Order of two Bloch levels at Γ in a tetragonal lattice with space group P4₃2₁2

A particle in the infinite continuum has H = −∇² + V, with

V = −0.2 C₁ − 0.3 C₂ − 0.2 C₃
C₁ = sin x cos z − sin x sin z + sin y cos z + sin y sin z
C₂ = cos x cos y
C₃ = sin(x + y) cos z + sin(x − y) sin z

The coordinates are the phases bᵢ·r of the cell's reciprocal basis, so ∇² = ∂x² + ∂y² + 0.75∂z², with energies in units of ħ²b₁²/2m. Reciprocal vectors G = (h, j, l) have integer entries, and |G|² = h² + j² + 0.75l².

At Bloch vector k = (0, 0, 0), sector A is odd under (x, y, z) → (−y + π, x + π, z + 3π/2) and (x + π, −y + π, −z + π/2). Sector B is odd under (−y, −x, −z + π) and (−x + π, y + π, −z + 3π/2). Bound their lowest levels, E_A and E_B, and Δ = E_B − E_A.

Bounds are rounded outwards (lower ones down, upper ones up). Percentages, and bounds on Δ for this V, come from the printed numbers.

Term by term V ≥ −(0.2×4 + 0.3×1 + 0.2×2) = −1.5, and subdividing the cell proves V ≥ v = −0.633.

Sector A has symmetrized waves of kinetic energy 1, 1.75, 2, …, of which 13 are needed.

function | kinetic energy t | mean square
f₁ = cos x + cos y | 1 | 1
f₂ = sin x cos z + sin x sin z + sin y cos z − sin y sin z | 1.75 | 1
f₃ = sin x sin y | 2 | 1/4
f₄ = sin(x + y) cos z − sin(x − y) sin z | 2.75 | 1/2
f₅ = cos 2z | 3 | 1/2
f₆ = cos x sin 2z − cos y sin 2z | 4 | 1/2
f₇ = sin 2x cos z − sin 2x sin z + sin 2y cos z + sin 2y sin z | 4.75 | 1
f₈ = cos 2x cos y + cos x cos 2y | 5 | 1/2
f₉ = sin(2x + y) sin z + sin(2x − y) cos z − sin(x + 2y) sin z − sin(x − 2y) cos z | 5.75 | 1
f₁₀ = sin(2x + y) cos z + sin(2x − y) sin z + sin(x + 2y) cos z + sin(x − 2y) sin z | 5.75 | 1
f₁₁ = cos 2x cos 2z + cos 2y cos 2z | 7 | 1/2
f₁₂ = sin 2x sin y cos 2z + sin x sin 2y cos 2z | 8 | 1/4
f₁₃ = cos 2x cos y sin 2z − cos x cos 2y sin 2z | 8 | 1/4

C₁f₁ = f₄ + (1/2) f₇
C₂f₁ = (1/2) f₁ + (1/2) f₈
C₃f₁ = (1/2) f₂ + (1/2) f₁₀
Vf₁ = −0.15 f₁ − 0.1 f₂ − 0.2 f₄ − 0.1 f₇ − 0.15 f₈ − 0.1 f₁₀
C₁f₂ = 2 f₃ + f₅ − (1/2) f₁₁
C₂f₂ = (1/4) f₉ + (1/4) f₁₀
C₃f₂ = (1/2) f₁ − (1/2) f₆ − (1/2) f₈ + (1/2) f₁₂ − (1/2) f₁₃
Vf₂ = −0.1 f₁ − 0.4 f₃ − 0.2 f₅ + 0.1 f₆ + 0.1 f₈ − 0.075 f₉ − 0.075 f₁₀ + 0.1 f₁₁ − 0.1 f₁₂ + 0.1 f₁₃

So f₁ has energy θ = 1 − 0.15 = 0.85, and squared couplings (after normalization) w₂ = 0.1² = 0.01, w₄ = 0.2²/2 = 0.02, w₇ = 0.1² = 0.01, w₈ = 0.15²/2 = 0.01125 and w₁₀ = 0.1² = 0.01. Orthogonal to f₁ and f₂, H ≥ t + v ≥ 2 − 0.633 = 1.367. So E = 0.8143 is a lower bound if the Schur complement of H − E on f₁ and f₂ is nonnegative. Each other function lowers that by at most the product of its couplings over t + v − E, which leaves [[a, b], [b, c]], with
a = 0.0357 − 0.02/1.3027 − 0.01/3.3027 − 0.01125/3.5527 − 0.01/4.3027 ≥ 0.01182
c = 0.9357 − 0.04/0.5527 − 0.02/1.5527 − 0.005/2.5527 − 0.005/3.5527 − 0.01125/4.3027 − 0.005/5.5527 − 0.005/6.5527 ≥ 0.8428
|b| = |−0.1 + 0.0075/3.5527 − 0.0075/4.3027| ≤ 0.09964
As a > 0 and ac ≥ b², E_A ≥ 0.8143. From above, f₁ + u f₂ has energy (0.85 − 0.2 u + 1.75 u²)/(1 + u²), and u = 0.11 gives E_A ≤ 0.8391.

Sector B starts at t = 1, 1.75, 2.75, …, of which twelve are needed.

function | t | mean square
g₁ = cos x − cos y | 1 | 1
g₂ = sin x cos z + sin x sin z − sin y cos z + sin y sin z | 1.75 | 1
g₃ = sin(x + y) sin z − sin(x − y) cos z | 2.75 | 1/2
g₄ = cos x sin 2z + cos y sin 2z | 4 | 1/2
g₅ = sin 2x cos z − sin 2x sin z − sin 2y cos z − sin 2y sin z | 4.75 | 1
g₆ = cos 2x cos y − cos x cos 2y | 5 | 1/2
g₇ = sin x sin y sin 2z | 5 | 1/8
g₈ = sin(2x + y) sin z + sin(2x − y) cos z + sin(x + 2y) sin z + sin(x − 2y) cos z | 5.75 | 1
g₉ = sin(2x + y) cos z + sin(2x − y) sin z − sin(x + 2y) cos z − sin(x − 2y) sin z | 5.75 | 1
g₁₀ = cos 2x cos 2z − cos 2y cos 2z | 7 | 1/2
g₁₁ = sin 2x sin y cos 2z − sin x sin 2y cos 2z | 8 | 1/4
g₁₂ = cos 2x cos y sin 2z + cos x cos 2y sin 2z | 8 | 1/4

C₁g₁ = g₃ + (1/2) g₅
C₂g₁ = −(1/2) g₁ + (1/2) g₆
C₃g₁ = −(1/2) g₂ + (1/2) g₉
Vg₁ = 0.15 g₁ + 0.1 g₂ − 0.2 g₃ − 0.1 g₅ − 0.15 g₆ − 0.1 g₉
C₁g₂ = 2 g₇ − (1/2) g₁₀
C₂g₂ = (1/4) g₈ + (1/4) g₉
C₃g₂ = −(1/2) g₁ + (1/2) g₄ − (1/2) g₆ + (1/2) g₁₁ − (1/2) g₁₂
Vg₂ = 0.1 g₁ − 0.1 g₄ + 0.1 g₆ − 0.4 g₇ − 0.075 g₈ − 0.075 g₉ + 0.1 g₁₀ − 0.1 g₁₁ + 0.1 g₁₂

Here θ = 1 + 0.15 = 1.15, and w₂ = 0.1² = 0.01, w₃ = 0.2²/2 = 0.02, w₅ = 0.1² = 0.01, w₆ = 0.15²/2 = 0.01125 and w₉ = 0.1² = 0.01. Keeping g₁ and g₂, with E = 1.104 below 2.75 − 0.633:
a = 0.046 − 0.02/1.013 − 0.01/3.013 − 0.01125/3.263 − 0.01/4.013 ≥ 0.0169
c = 0.646 − 0.005/2.263 − 0.025/3.263 − 0.01125/4.013 − 0.005/5.263 − 0.005/6.263 ≥ 0.6315
|b| = |0.1 + 0.0075/3.263 − 0.0075/4.013| ≤ 0.1005
As a > 0 and ac ≥ b², E_B ≥ 1.104. From above, g₁ + u g₂ has energy (1.15 + 0.2 u + 1.75 u²)/(1 + u²), and u = −0.16 gives E_B ≤ 1.134.

So far 0.2649 ≤ Δ ≤ 0.3197, which already puts A lower. Now let P project on a sector's n functions of least kinetic energy, listed above or not. Ritz's upper bound ignores the rest. Schur's lower bound keeps the couplings to them, but lowers V to −0.633 among them. Aronszajn's lowers W = V + 0.633 ≥ 0 to WP(PWP)⁻¹PW, and also bounds the second level, which Temple's inequality needs.

sector | n | Ritz (upper) | Schur | Aronszajn | Temple | (upper − best lower)/splitting | time
A | 1 | 0.850 | 0.795 | 0.800 | 0.653 | 17% | 5 ms
A | 3 | 0.839 | 0.814 | 0.815 | 0.772 | 8.2% | 4 ms
A | 7 | 0.8251 | 0.8201 | 0.8201 | 0.8006 | 1.7% | 5 ms
A | 16 | 0.820723 | 0.820706 | 0.820706 | 0.820550 | 0.0058% | 5 ms
A | 36 | 0.82070796 | 0.82070782 | 0.82070782 | 0.82070559 | 4.8×10⁻⁵% | 7 ms
B | 1 | 1.15 | 1.01 | 1.02 | 0.28 | 44% | 4 ms
B | 3 | 1.1218 | 1.1122 | 1.1124 | 1.0708 | 3.2% | 4 ms
B | 7 | 1.1156 | 1.1135 | 1.1135 | 1.1027 | 0.72% | 5 ms
B | 16 | 1.113859 | 1.113846 | 1.113846 | 1.113690 | 0.0044% | 5 ms
B | 38 | 1.11384758 | 1.11384756 | 1.11384756 | 1.11384732 | 6.8×10⁻⁶% | 8 ms

Hence 0.29313960 ≤ Δ ≤ 0.29313976, and A is lower. Among all the levels at this k (uncertified), E_A is band 4 and E_B is band 7.

First-order perturbation theory gives Δ = 0.3. Second order gives 0.85 − 0.01/0.75 − 0.02/1.75 − 0.01/3.75 − 0.01125/4 − 0.01/4.75 ≈ 0.8177 for A, which is provably too low, by about 1.0% of |Δ|. For B it gives 1.15 − 0.01/0.75 − 0.02/1.75 − 0.01/3.75 − 0.01125/4 − 0.01/4.75 ≈ 1.1177, which is provably too high, by about 1.3% of |Δ|.

By Hellmann–Feynman, ⟨C⟩ is a level's slope in that term's amplitude. The means in the converged states are uncertified, and the last column is proved.

term | mean in f₁ | in state A | in g₁ | in state B | Δ without the term
C₁ | 0 | 0.14 | 0 | 0.15 | [0.294, 0.295]
C₂ | 1/2 | 0.51 | −1/2 | −0.46 | [0.000970, 0.000971]
C₃ | 0 | 0.13 | 0 | 0.18 | [0.297, 0.298]